Weighted clusters for the SU(6) Heisenberg model on the hyperoctagon lattice

SU(6) spins, each with six colours, sit on the infinite hyperoctagon lattice (the cubic three-coordinated net (10,3)-a). Its 3D cell has four sites (A1 to A4), and A3(0,1,0) is A3 shifted by (0,1,0) cells. Each cell's six bonds are equivalent, with J = 1: A1–A2, A1–A3(0,1,0), A1–A4(0,0,−1), A2–A3, A2–A4, A3–A4(1,0,0).
H = Σ J Pᵢⱼ counts each bond once. Pᵢⱼ swaps two sites' colours. Bound the ground-state energy per site, e.

Bounds are rounded outwards (lower ones down, upper ones up), and a tiny safety margin can shift even round values. Unless stated otherwise, gaps and percentages come from the printed numbers.

Let p be the mean of ⟨P⟩ over the bonds. Then e = 1.5 p. The contents of Young diagrams with at most six rows show p ≥ −1 on a bond. Multiplying by 1.5 gives e ≥ −1.5000.

Any state bounds e from above. These repeat a unit along the given cell vectors, perhaps with commuting or disjoint gates on top, so that interval arithmetic can evaluate them on the infinite lattice.
optimized unit | repeated by | e ≤
four unentangled spins | (1,0,0) (0,1,0) (0,0,1) | 10⁻⁶
two 6-site clusters | (1,1,−1) (1,0,1) (0,1,1) | −0.7302
two 6-site clusters joined by five 2-site gates | (1,1,3) (1,0,0) (0,1,0) | −0.8314

For Anderson's cluster bound, spread one cell's total coupling, 6 for p, over the matching terms in a cluster, to make an operator W. Averaged over its symmetry copies, ⟨W⟩ = 4e in the ground state, so e ≥ λ/4 for its lowest eigenvalue λ. The weights can be tuned, and other terms added with weights that cancel over equivalent places, since neither changes that average. These are three of 13 clusters tried with tuned weights, each the best trade-off of bound and simplicity in its size range:
I, A1 with two of its three neighbours: A1, A3(0,1,0), A4(0,0,−1)
II, A1 with two of its three neighbours and four further sites: A1, A3(0,1,0), A4(0,0,−1), A2(0,1,0), A2(0,0,−1), A3(−1,0,−1), A4(1,1,0)
III, A1 with its three neighbours and four further sites: A1, A2, A3(0,1,0), A4(0,0,−1), A2(0,1,0), A2(0,0,−1), A3(−1,0,−1), A4(1,1,0)

The table has certified lower bounds on e, with the number of free weights in brackets. The gap is from a row's best bound to the best trial state's energy, relative to 1.0814, that state's depth below the infinite-temperature energy 0.25.
cluster | sites | bonds | equal weights | tuned weights | added pair terms | added three-site terms | gap | seconds
I | 3 | 2 | −1.5001 | none free | none free | not run | 62% | <0.1
II | 7 | 6 | −1.4331 | −1.4167 (2) | −1.3768 (5) | −1.3768 (10) | 50% | 0.6
III | 8 | 7 | −1.3823 | −1.3345 (3) | −1.2852 (9) | not run | 42% | 0.4
On III, tuned weights close 8.7% of the gap from −1.3823 and added pair terms 8.9%.

Number the sites of III from 1 to 8. Each row's terms share its weight evenly.
for | terms | equal weight | mean in a ground state of that W | tuned weight
p | 1–2 | 6/7 | −0.998 | 0.36
p | 1–3, 1–4 | 12/7 | −0.776 | 3.2
p | 3–5, 4–6 | 12/7 | −0.975 | 1.22
p | 3–8, 4–7 | 12/7 | −0.975 | 1.22
Equal weights let p be −0.998 on 1–2 but −0.776 on the equivalent 1–3. Tuning gives these two terms the weights 0.36 and 1.6, and both means become −0.890 in a mixture of the tuned W's lowest states. For the Young diagrams [2,2,1,1,1,1], [3,1,1,1,1,1], [3,2,1,1,1], [2,2,2,1,1], [4,1,1,1,1], W's lowest levels are −5.3382, −5.3352, −4.9821, −4.9370, −4.7252, and no other sector goes below the least of them. With these rounded weights, interval Cholesky factorization proves W ≥ −5.3383, so e ≥ −1.3346. The table's −1.3345 comes from a separate certificate, with the weights tuned to seven decimals.

That optimum still tells apart operators that the lattice makes equivalent. Added terms equalize the sets (a), (b) and (c) in turn.
set | added terms | mean just before its turn | weight
(a) | P on 1–5, 1–6 | −0.572 | 0.215
(a) | P on 1–7, 1–8 | −0.572 | 0.215
(a) | P on 2–3, 2–4 | −0.751 | −0.13
(a) | P on 3–4 | −0.573 | 0.143
(a) | P on 5–8, 6–7 | −1.000 | −0.443
(b) | P on 2–7, 2–8 | −0.317 | −0.085
(b) | P on 3–6, 4–5 | −0.218 | 0.085
(c) | P on 2–5, 2–6 | −0.349 | −0.085
(c) | P on 3–7, 4–8 | −0.237 | 0.085
The four earlier weights are now 1.037, 1.903, 1.53, 1.53. With this rounding, W ≥ −5.1411, so e ≥ −1.2853, a gain of 0.0493. With unrounded weights, the three steps bring 96%, 1% and 3% of the gain. The table's −1.2852 comes from a separate certificate, with the weights tuned to seven decimals.

The best lower bound is the table's entry for III with added pair terms, whose certificate isn't printed. So −1.2852 ≤ e ≤ −0.8314, which is 0.8314 to 1.2852 below the unentangled state's 0.